Two spinless fermions on a ring with two barriers

Two spinless fermions (ħ = m = 1) move in the continuum on a ring of circumference 12, with −6 ≤ x ≤ 6, in the potential v(x) = 0.5χ[−3.5, −2.5] + 2χ[2.5, 3.5], where χ is 1 on its interval and 0 elsewhere. They have the Gaussian repulsion w(r) = 4 exp(−r²) along the chord r = (12/π)|sin(πΔx/12)|. E is the lowest level without flux. What does a flux Φ of half a quantum do?

Bounds, including those on one-particle levels, are rounded outwards (lower ones down, upper ones up). Tabulated gaps come from the printed numbers.

The lowest one-particle levels are:
Φ | orbital | free wavenumber | energy to first order in v | certified at least
0 | 1 | 0 | 0 + 0.20833 | 0.08454
0 | 2, 3 | ±(1/6)π | 0.13708 + 0.20833 ± 0.19894 | 0.14448, 0.36646
0 | 4, 5 | ±(1/3)π | 0.54831 + 0.20833 ± 0.17229 | 0.57715, 0.87478
½ | 1, 2 | ±(1/12)π | 0.03427 + 0.20833 ± 0.12358 | 0.09141, 0.13141
½ | 3, 4 | ±(1/4)π | 0.30843 + 0.20833 ± 0.11254 | 0.40097, 0.52097
Dropping w gives E ≥ 0.08454 + 0.14448 = 0.22902.

A preliminary trial state gives E ≤ 0.24. Bazley's inequality w ≥ P[P(w + c)⁻¹P]⁻¹P − c holds for any projection P and shift c > 0. If P keeps the orbital products with energy under the cutoff 0.24 + c, all others stay at or above 0.24, and a finite matrix gives the bound. For the orbitals (1,2) alone, ⟨w⟩ ≈ 0.736 − 0.717 ≈ 0.019 would become 1/4.875 − 0.2 ≈ 0.005 at c = 0.2. The cutoff 0.44 keeps one state and gives 0.234. The final trial state's main configurations in the first eight orbitals have these uncertified weights.
orbitals | energy | in that matrix's lowest state | in the final trial state
(1,2) | 0.08454 + 0.14448 = 0.22902 | 1.0000 | 0.9930
(2,3) | 0.14448 + 0.36646 = 0.51094 | left out | 0.0042
(3,4) | 0.36646 + 0.57715 = 0.94361 | left out | 0.0011
(2,5) | 0.14448 + 0.87478 = 1.01926 | left out | 0.0007
(4,5) | 0.57715 + 0.87478 = 1.45193 | left out | 0.0003
all others | – | under 0.0005 | 0.0007

Rayleigh–Ritz gives upper bounds, and gaps are relative to w's effect, 0.0108.
c | cutoff | states | lower | upper | gap | time
0.2 | 0.44 | 1 | 0.234 | 0.249 | 139% | 20 ms
0.3 | 0.54 | 3 | 0.2352 | 0.2449 | 90% | 30 ms
1 | 1.24 | 8 | 0.2383 | 0.2421 | 35% | 40 ms
3 | 3.24 | 30 | 0.23966 | 0.24019 | 4.9% | 40 ms
10 | 10.24 | 105 | 0.239783 | 0.239794 | 0.10% | 40 ms
At the fixed cutoff 3.24, c = 0.15 gives 0.23730, c = 1.5 gives 0.23931, c = 3 gives 0.23966 and c = 3.3 gives only the omitted states' 3.24 − 3.3 = −0.06. Altogether 0.239783 ≤ E ≤ 0.239794. Even without w, the enclosures of the orbital energies would leave a gap of 9.1×10⁻⁶.

The same method encloses the other state.
state | bound without w | main orbitals and weight | lower | upper | minus E
lowest level at Φ = ½ | 0.22282 | (1,2), 99% | 0.234885 | 0.234898 | [−0.004909, −0.004885]
The flux lowers the ground state by between 0.004885 and 0.004909.

Other repulsions give:
w | ground state at Φ = 0 | at Φ = ½ | shift
0.4 exp(−r²) | [0.23078, 0.23080] | [0.22486, 0.22488] | [−0.00594, −0.00590]
exp(−r²) | [0.23297, 0.23299] | [0.22734, 0.22736] | [−0.00565, −0.00561]
2 exp(−r²) | [0.23580, 0.23582] | [0.23051, 0.23053] | [−0.00531, −0.00527]
6 exp(−r²) | [0.24260, 0.24262] | [0.23793, 0.23795] | [−0.00469, −0.00465]